Choosing moments to bound the energy of a C₁₀H₁₀ anion with one heptagon in the Hubbard model

The neutral parent is C₁₀H₁₀, with the SMILES C=C1C=CC(=C)C(=C)C=C1. Its 10 carbons, numbered in that order, have one π orbital each, and the 10 bonds are 1–2–3–4–5–6, 7–8, 9–10, 2–10, 5–7 and 7–9. The Hamiltonian is H = −t Σ hᵢⱼ + U Σ nᵢ↑nᵢ↓, where hᵢⱼ = Σσ (c†ᵢσ cⱼσ + h.c.) hops along a bond. Here t = 1 and U = 8, so energies are in units of t.

E₀ is the lowest energy of this finite lattice model with 11 π electrons. Which of 11 families of constraints raise a lower bound on it most cheaply?

Bounds are rounded outwards (lower ones down, upper ones up). Unless stated otherwise, gaps and percentages come from the printed numbers.

The Hückel levels are −2.219, −1.693, −1.356, −0.477, −0.404, 0.332, 0.738, 1, 1.984 and 2.095, so 11 free electrons leave an open shell, with one in the orbital at 0.332, at a total of −11.97. With the interaction, the best determinant found gives E₀ ≤ 4.518, and a Lanczos vector of spin 1/2 over 52,920 determinants gives E₀ ≤ 3.198. Their difference, 1.320, serves as the correlation energy.

A ground state chosen with total Sᶻ = ½ makes the matrix ⟨A†B⟩ positive semidefinite for A, B in any list of operators, and has ⟨A†(Σnᵢ − 11)⟩ = ⟨A†(Sᶻ − ½)⟩ = 0, so the least ⟨H⟩ under these conditions is a lower bound. The first list has 1, cᵢσ, nᵢ, nᵢ↑nᵢ↓, cᵢ↑cᵢ↓, the spins Sᵢ and their adjoints. Averaging over the symmetry (3↔10, 4↔9, 5↔7, 6↔8) leaves 331 unknown moments, and the bound is −3.966. No state has the optimal moments found. They make atom 5 empty, single and double with probabilities p₀ = 0.000, p₁ = 0.984 and p₂ = 0.016, for which Cauchy–Schwarz limits √(⟨h₄₅⟩² + ⟨h₅₆⟩² + ⟨h₅₇⟩²) to √(8p₁)(√p₀ + √p₂) = 0.35, yet they have √(0.960² + 1.488² + 0.779²) = 1.93.

At atom 2 the equations of motion are
  [c₂↑, H] = −c₁↑ − c₃↑ − c₁₀↑ + 8n₂↓c₂↑,
  [n₂↓c₂↑, H] = 8n₂↓c₂↑ − (n₂↓c₁↑ − S⁻₂c₁↓ + c†₁↓c₂↑c₂↓) − (n₂↓c₃↑ − S⁻₂c₃↓ + c†₃↓c₂↑c₂↓) − (n₂↓c₁₀↑ − S⁻₂c₁₀↓ + c†₁₀↓c₂↑c₂↓).
They suggest some of these 11 candidates, each taken together with adjoints, spin-rotated images and i ↔ j:
- Hubbard operators: nᵢ↓cᵢ↑ on the 10 atoms
- bond hops: c†ᵢσ cⱼσ′ on the 10 bonds
- bond pairs: cᵢσ cⱼσ′ on the 10 bonds
- spin-dressed electrons: Sᶻᵢcⱼ↑ + S⁻ᵢcⱼ↓ on the 10 bonds
- pair-dressed holes: c†ⱼ↓cᵢ↑cᵢ↓ on the 10 bonds
- spin twists: Sᵢ×Sⱼ on the 10 bonds
- spin-dressed Hubbard operators: Sᶻᵢ(nⱼ↓ − ½)cⱼ↑ + S⁻ᵢ(nⱼ↑ − ½)cⱼ↓ on the 10 bonds
- distant spin dressings: Sᶻᵢcₖ↑ + S⁻ᵢcₖ↓ on the 13 pairs i, k two bonds apart
- distant pair dressings: c†ₖ↓cᵢ↑cᵢ↓ on the 13 pairs i, k two bonds apart
- two-site density matrices: ρ ⪰ 0 on the 10 bonds
- three-site density matrices: ρ ⪰ 0 on the 13 connected triples

Each round tries every candidate left. The table gives the share of the remaining gap that it closes, and in brackets the moments that it adds. Of those that close at least 2% and a third of the round's largest share, the best per added moment is kept. A row ends when its family is kept, and too large means over 3500 moments. We stop after six rounds. Figures for sets whose bounds aren't printed use unrounded values.

candidate | round 1 | round 2 | round 3 | round 4 | round 5 | round 6
Hubbard operators | 78% (142) | 68% (108)
bond hops | 70% (603) | 58% (581) | 5% (581) | 3% (522) | 1% (522) | 0% (423)
bond pairs | 49% (244) | 36% (222) | 0% (222) | 0% (202) | 0% (202) | 0.3% (155)
spin-dressed electrons | 0% (389) | 40% (355) | 35% (515)
pair-dressed holes | 48% (345) | 21% (323) | 4% (483) | 14% (777) | 14% (1046) | 11% (862)
spin twists | 0% (94) | 29% (94) | 5% (94) | 4% (87) | 5% (80) | 0% (60)
spin-dressed Hubbard operators | <0.1% (422) | 14% (388) | 10% (515) | 47% (751)
distant spin dressings | 0% (575) | 19% (575) | 18% (734) | 23% (1203) | 31% (1563) | too large
distant pair dressings | 0.4% (516) | 4% (516) | 1% (698) | 4% (1113) | 3% (1430) | too large
two-site density matrices | 50% (34)
three-site density matrices | 83% (1160) | 66% (1126) | 34% (1086) | 44% (921) | 29% (776)

round | added | moments | largest block | seconds for the kept set | E₀ ≥ | gap/correlation energy
1 | two-site density matrices | 365 | 17 | 0.2 | −0.402 | 273%
2 | Hubbard operators | 473 | 17 | 0.3 | 2.056 | 87%
3 | spin-dressed electrons | 988 | 23 | 0.9 | 2.455 | 56%
4 | spin-dressed Hubbard operators | 1739 | 34 | 1.9 | 2.802 | 30%
5 | three-site density matrices | 2515 | 34 | 5.7 | 2.917 | 21%
6 | pair-dressed holes | 3377 | 45 | 10 | 2.947 | 19%

The spin-dressed electrons work together with the two-site density matrices: they raise the bound by under 0.001 in round 1, but by 1.430 in round 2. Once the Hubbard operators are in, the gain from three-site density matrices falls from 2.361 to 0.386. Leaving one family out of the final set multiplies its gap by 1.00 (two-site density matrices), 2.1 (Hubbard operators), 2.0 (spin-dressed electrons), 1.56 (spin-dressed Hubbard operators), 1.36 (three-site density matrices) and 1.12 (pair-dressed holes).

Here are some uncertified moments of the optima found, beside the symmetry-averaged trial state's. Some spin correlations are left out.

moment | round 1 | round 2 | round 6 | trial state
⟨n₁⟩ | 1.100 | 1.038 | 1.051 | 1.056
⟨n₂⟩ | 1.061 | 1.143 | 1.126 | 1.134
⟨n₃⟩ | 1.102 | 1.111 | 1.107 | 1.104
⟨n₄⟩ | 1.105 | 1.113 | 1.109 | 1.103
⟨n₅⟩ | 1.095 | 1.146 | 1.139 | 1.137
⟨n₁↑n₁↓⟩ | 0.114 | 0.056 | 0.067 | 0.072
⟨n₂↑n₂↓⟩ | 0.118 | 0.189 | 0.168 | 0.173
⟨n₃↑n₃↓⟩ | 0.137 | 0.142 | 0.140 | 0.136
⟨n₄↑n₄↓⟩ | 0.140 | 0.145 | 0.141 | 0.135
⟨n₅↑n₅↓⟩ | 0.141 | 0.189 | 0.180 | 0.175
⟨h₁₂⟩ | 0.996 | 0.818 | 0.717 | 0.733
⟨h₂₃⟩ | 1.179 | 0.852 | 0.704 | 0.626
⟨h₃₄⟩ | 1.104 | 0.880 | 0.867 | 0.875
⟨h₄₅⟩ | 1.160 | 0.858 | 0.718 | 0.623
⟨h₅₆⟩ | 0.982 | 0.827 | 0.755 | 0.789
⟨S₁·S₂⟩ | – | – | −0.354 | −0.372
⟨S₂·S₃⟩ | – | – | −0.227 | −0.173
⟨S₃·S₄⟩ | – | – | −0.407 | −0.444
⟨S₄·S₅⟩ | – | – | −0.226 | −0.173

The mean occupations per one-electron orbital, each rounded on its own, are:

level | round 1 | round 2 | round 6 | trial state
−2.219 | 1.937 | 1.768 | 1.697 | 1.688
−1.693 | 1.945 | 1.909 | 1.741 | 1.709
−1.356 | 1.944 | 1.792 | 1.682 | 1.614
−0.477 | 1.830 | 1.420 | 1.479 | 1.476
−0.404 | 1.938 | 1.374 | 1.460 | 1.451
0.332 | 0.966 | 0.963 | 1.034 | 1.095
0.738 | 0.199 | 0.735 | 0.630 | 0.598
1.000 | 0.091 | 0.597 | 0.587 | 0.588
1.984 | 0.054 | 0.231 | 0.349 | 0.392
2.095 | 0.095 | 0.211 | 0.342 | 0.390

With the multipliers checked in interval arithmetic, the families kept give 2.947 ≤ E₀ ≤ 3.198. For other values of U, here is the bracket with the first list and Hubbard operators, and the share of it that one more family closes.

U | 1 | 2 | 4 | 16
E₀ ≤ | −9.150 | −6.701 | −2.710 | 12.453
E₀ ≥ | −9.332 | −7.224 | −3.808 | 10.676
bond hops | 1% | 3% | 4% | 2%
bond pairs | 0% | 0% | 0% | 0%
spin-dressed electrons | 54% | 53% | 50% | 51%
pair-dressed holes | 22% | 13% | 6% | 2%
spin twists | 0% | 0% | 0% | 0%
spin-dressed Hubbard operators | 14% | 13% | 12% | 25%
distant spin dressings | 36% | 33% | 32% | 27%
distant pair dressings | 9% | 8% | 5% | 2%
two-site density matrices | 8% | 8% | 11% | 54%
three-site density matrices | 18% | 25% | 35% | 71%